Lower bounds from spin-reflection positivity for a square antiprism in the attractive Hubbard model

The eight sites have one orbital each, and the 16 bonds are 1–2–…–8, 1–3, 1–7, 1–8, 2–4, 2–8, 3–5, 4–6, 5–7 and 6–8. The Hamiltonian is H = −t Σ hᵢⱼ + U Σ nᵢ↑nᵢ↓, where hᵢⱼ = Σσ (c†ᵢσ cⱼσ + h.c.) hops along a bond. Here t = 1 and U = −8, so energies are in units of t.

E(N) is the lowest energy of this finite lattice model with N electrons. We certify E(8) and its even neighbours.

Bounds are rounded outwards (lower ones down, upper ones up), unless marked ≈. Differences and percentages come from the printed numbers, and errors marked < are rounded up.

Every multiplet of 8 electrons has a state with four of each spin. Its amplitudes form a 70×70 matrix W, indexed by the up and down occupations a and b. H acts as L(W) = TW + WT + D∘W, where T is the one-body operator for four spinless fermions, ∘ multiplies entries and D(a, b) = −8a·b. So D is minus a Gram matrix.

Replacing a Hermitian W by |W| can't raise that term and changes no other, so some lowest state has W₀ ⪰ 0 (Lieb). If W ≻ 0 and L(W) ⪰ eW, then E(8) tr(W₀W) = tr(W₀L(W)) ≥ e tr(W₀W). This matrix form of Barta's bound needs only 70×70 factorizations for 4,900 amplitudes. The one-electron levels are −4, −1.414 (twice), 0, 1.414 (twice) and 2 (twice). W = 1 has L(W) = 2T − 32, so the lowest four give e ≈ 2×(−6.828) − 32 = −45.656. The best determinant found gives −34.87328 and a converged Lanczos vector −36.35476. Errors below are measured from the latter, as shares of the correlation energy between the two, 1.48148.

The matrix exp(−βT) is a number-projected BCS state, and multiplying its entries by exp(−gD), a Gutzwiller factor, keeps it positive. With tr W² = 1 and δ = 10⁻⁷ added to the diagonal, the largest e and the Rayleigh quotient bracket E(8) (a dash is below −100):

β | g = 0 | g = 0.05 | g = 0.1 | g = 0.2 | g = 0.3
0.1 | [−41.2, −34.8] | [−42.5, −34.0] | [−43.4, −33.4] | [−44.6, −32.7] | [−45.2, −32.3]
0.2 | [−38.1, −35.98] | [−40.0, −35.39] | [−41.5, −34.5] | [−43.5, −33.3] | [−44.7, −32.6]
0.3 | [−52, −35.99] | [−38.1, −36.03] | [−39.9, −35.36] | [−42.6, −33.8] | [−44.2, −32.8]
0.5 | [–, −34.7] | [−43.1, −36.16] | [−37.7, −36.13] | [−41.0, −34.5] | [−43.2, −33.2]
1 | [–, −31.7] | [−61, −34.7] | [−41.9, −36.00] | [−39.5, −35.3] | [−41.7, −33.8]
2 | [–, −29.9] | [−78, −33.2] | [−56, −35.1] | [−44.6, −35.41] | [−44.6, −34.0]

The best lower bound here, at β = 0.5 and g = 0.1, errs by 91%, and the best upper bound, at β = 0.5 and g = 0.05, by 13%. Lanczos vectors grown from W = 1 needn't be positive, so δ is tuned for their lower bounds.

steps | least eigenvalue of W | δ | E(8) ≥ | error | E(8) ≤ | error
4 | 0.006 | 0.03 | −37.95 | 108% | −36.162 | 13%
8 | 0.01 | 0.01 | −36.88 | 35% | −36.341 | 0.93%
12 | 0.01 | 0.003 | −36.51 | 10% | −36.3537 | 0.072%
16 | 0.01 | 3×10⁻⁴ | −36.382 | 1.8% | −36.35473 | 0.0020%
24 | 0.01 | 3×10⁻⁵ | −36.3559 | 0.077% | −36.35476 | <0.0007%

After 50 Lanczos steps, W's eigenvalues begin 0.509, 0.271, 0.271, 0.266 and 0.266. With δ = 10⁻⁷ it proves −36.35477 ≤ E(8) ≤ −36.35476, in 0.02 s. Other sectors go the same way.

N | size of W | free electrons | E(N) ≥ | E(N) ≤ | E(N) − E(N − 2)
2 | 8 | −8.000 | −10.7091 | −10.7090 | –
4 | 28 | −10.828 | −20.0173 | −20.0172 | [−9.3083, −9.3081]
6 | 56 | −13.656 | −28.5595 | −28.5594 | [−8.5423, −8.5421]
8 | 70 | −13.656 | −36.3548 | −36.3547 | [−7.7954, −7.7952]
10 | 56 | −10.828 | −43.6665 | −43.6664 | [−7.3118, −7.3116]
12 | 28 | −8.000 | −50.6643 | −50.6642 | [−6.9979, −6.9977]

So at N = 8 the next pair costs 0.4834 to 0.4838 more than the last, against 2.828 for free electrons.